A moment bootstrap for the t–J model on a chain with four-rings and three sites per cell at n = 5/6

Spin-½ electrons move on an infinite one-dimensional lattice with sites A, B and C in each cell, and the operators c are projected so that no site is doubly occupied. Each cell's bonds, with the far end's cell offset in brackets, are of three types:
  α: A–B, A–C
  β: A–A(1)
  γ: B–C(1)
Coordination numbers are 4 for A, and 2 for B and C.

  H = Σ_bonds [−t T_ij + J(S_i·S_j − (1/4) n_i n_j)],

with T_ij = Σ_σ (c†_iσ c_jσ + h.c.), n_i = n_i↑ + n_i↓ and S_i the spin at i. Here t = 1 and J = 1. There are n = 5/6 electrons per site, or 5/2 per cell, and e is the ground-state energy per site. Which families of operators raise the lower bound on e most?

Bounds on e are rounded outwards (lower ones down, upper ones up). Gaps and percentages come from the rounded bounds.

For any operators O_a, the matrix ⟨O_a† O_b⟩ is positive semidefinite. The expectation values (moments) of a ground state averaged over the symmetries of H obey this. So the least energy of all symmetric moments that do, and that have the given density, is a lower bound, which a sum of squares certifies. Sites are named by position, so B1 is site B of cell 1. The equations of motion
  [c↑(A1), H] = −[c↑(A0) + c↑(B1) + c↑(C1) + c↑(A2)] − 0.25 [n(A0) + n(B1) + n(C1) + n(A2)] c↑(A1) + 0.5([S(A0) + S(B1) + S(C1) + S(A2)]·σ c(A1))↑ + 0.5 n(A1) [c↑(A0) + c↑(B1) + c↑(C1) + c↑(A2)] − (S(A1)·σ [c(A0) + c(B1) + c(C1) + c(A2)])↑,
  [c↑(B0), H] = −[c↑(A0) + c↑(C1)] − 0.25 [n(A0) + n(C1)] c↑(B0) + 0.5([S(A0) + S(C1)]·σ c(B0))↑ + 0.5 n(B0) [c↑(A0) + c↑(C1)] − (S(B0)·σ [c(A0) + c(C1)])↑
suggest which O to try, with σ the Pauli matrices.

Positive density matrices on single bonds, kept throughout, give e ≥ −1.3334. At that optimum the amplitudes g = ⟨c†_i↑ c_j↑⟩ around site A have Σg² = 4 × 0.083² ≈ 0.028, within Pauli's limit ⟨n↑⟩(1 − ⟨n↑⟩) = 0.417 × 0.583 ≈ 0.243. Operators are taken from windows: those of radius 0 to 6, counted in bonds, around the sites B0 C1 hold 2, 4, 8, 14, 20, 26 and 32 sites. Taking as O every c_i and c†_i in the largest window gains nothing at this precision. That optimum has Σg² = 4 × 0.083² ≈ 0.028. The site is empty, spin up or spin down with probabilities 0.1667, 0.41665 and 0.41665, and Cauchy–Schwarz limits Σg² to 0.1667 × 0.41665 ≈ 0.069.

Upper bounds come from trial states. Uncorrelated sites, filled at random, have energy −25/108. A Fermi sea with one fixed spin direction on each site in a quadrupled cell (hardly any net spin, densities that differ by up to 0.63 on equivalent sites) gives e ≤ −0.6752. Matrix-product states of bond dimension 16, 40 and 100 give e ≤ −0.8899, −0.8968 and −0.8969. Large domains of trial states with densities 2/3 and 1 give e ≤ −0.9020. A gap is the distance from a lower bound to −0.9020, relative to the energy −25/108 + 0.9020 ≈ 0.6705 gained over the uncorrelated sites.

Each round now tries every remaining family and keeps the best. One-site operators fill the window of radius 3, and the others that of radius 2, which has 8 bonds. Here a pair i, j is a bond; a triple i, j, k is any three connected sites; l is two bonds from i; ñ_i = n_i − 2/3. Adjoints and all spin components are included. The 5-site ρ is the density matrix of the sites A0 B0 C0 A1 C1. A ground state also has ⟨[H, O]⟩ = 0, which is tried for number-conserving O of low degree whose equation needs no new moments. Trials above a size limit were skipped. Each entry is the rise of the rounded lower bound, in percent of the distance 0.4314 from −1.3334 to the upper bound, and 0 stands for anything under 0.05.
family | new moments at first | round 1 | round 2 | round 3 | round 4 | round 5
{n_i, S_i, c†_i c_j} | 146 | 13.1 | 0 | 0 | 0 | 0
c_i c_j | 28 | 0 | 0 | 0 | 0 | 0
ñ_i c_j | 168 | 0 | 0 | 3.0 | kept | kept
S_i c_j | 203 | 77.7 | 4.5 | kept | kept | kept
ñ_i ñ_j | 17 | 0 | 0 | 0 | 0 | 0
c†_i c_j c_k | 1391 | 0 | not tried | not tried | not tried | not tried
c_i c_j c_k | 318 | 0 | 0 | 0 | 0.8 | 0.1
c_i c_l | 68 | 0 | 0 | 0 | 0.2 | 0
S_i c_l | 373 | 0 | 0.1 | 2.5 | 1.8 | kept
S_i S_l | 80 | 0 | 0 | 0 | 0.1 | 0
5-site ρ | 542 | 81.6 | kept | kept | kept | kept
⟨[H, O]⟩ = 0 | 0 | no equations | 0 | 0 | 0.4 | 0.2
Once S_i c_j is in, the gain from ñ_i c_j grows from 0% to 3.0%. Once S_i c_j is in, the gain from S_i c_l grows from 0.1% to 2.5%. Most of what S_i c_j offered in round 1 is also supplied by 5-site ρ. Most of what {n_i, S_i, c†_i c_j} offered in round 1 is also supplied by 5-site ρ.

In the ladder each row adds to those above it. The last columns are some uncertified means at one optimum. Sums and limits use their unrounded values.
added | moments | largest matrix | seconds for this solve alone | lower bound | gap | T_ij on α | S_i·S_j on α | T_ij on β | S_i·S_j on β | T_ij on γ | Σg² | its Cauchy–Schwarz limit
bonds only | 11 | 2 | <0.1 | −1.3334 | 64% | 0.333 | −0.500 | 0.333 | −0.500 | 0.333 | 0.028 | 0.069
c_i | 68 | 32 | <0.1 | −1.3334 | 64% | 0.333 | −0.500 | 0.333 | −0.500 | 0.333 | 0.028 | 0.069
5-site ρ | 610 | 32 | 0.6 | −0.9812 | 12% | 0.243 | −0.192 | 0.316 | −0.370 | 0.217 | 0.020 | 0.082
S_i c_j | 761 | 48 | 0.5 | −0.9620 | 8.9% | 0.252 | −0.245 | 0.284 | −0.258 | 0.230 | 0.018 | 0.081
ñ_i c_j | 925 | 64 | 0.7 | −0.9489 | 7.0% | 0.250 | −0.246 | 0.277 | −0.226 | 0.237 | 0.017 | 0.080
S_i c_l | 1372 | 88 | 2 | −0.9410 | 5.8% | 0.253 | −0.246 | 0.262 | −0.217 | 0.237 | 0.017 | 0.079
⟨[H, O]⟩ = 0 | 1372 | 88 | 2 | −0.9400 | 5.7% | 0.247 | −0.249 | 0.254 | −0.217 | 0.244 | 0.016 | 0.080
A spin with four neighbours has Σ_j S_i·S_j ≥ −1.5. In the row 'c_i', site A holds a spin with probability 0.833, which allows −1.250, yet the sum is −2.000. The later rows respect this to 0.01 at that site.

From the bound −0.9400 after round 5, leaving out S_i c_j costs 0.0389; c_i costs 0.0284; 5-site ρ costs 0.0133; ñ_i c_j costs 0.0108; S_i c_l costs 0.0070; ⟨[H, O]⟩ = 0 costs 0.0010.

The gap 0.0380 of the best bound splits among the terms of H by the difference of their uncertified means:
term | coefficient per site | mean in the bound | in the best trial state | part of the gap
T_ij on α bonds | −2/3 | 0.24712 | 0.24626 | 0.0006
S_i·S_j on α bonds | 2/3 | −0.24941 | −0.23552 | 0.0093
n_i n_j on α bonds | −1/6 | 0.68424 | 0.68765 | −0.0006
T_ij on β bonds | −1/3 | 0.25416 | 0.19412 | 0.0200
S_i·S_j on β bonds | 1/3 | −0.21718 | −0.18418 | 0.0110
n_i n_j on β bonds | −1/12 | 0.65369 | 0.67450 | −0.0017
T_ij on γ bonds | −1/3 | 0.24417 | 0.25005 | −0.0020
S_i·S_j on γ bonds | 1/3 | −0.42557 | −0.42263 | 0.0010
n_i n_j on γ bonds | −1/12 | 0.72032 | 0.71653 | 0.0003
These approximate parts add up to 0.0379.

Result: −0.9400 ≤ e ≤ −0.9020, a gap of 5.7%. The best single-domain mean-field energy found, −0.6752, is too high by 0.2268 to 0.2648.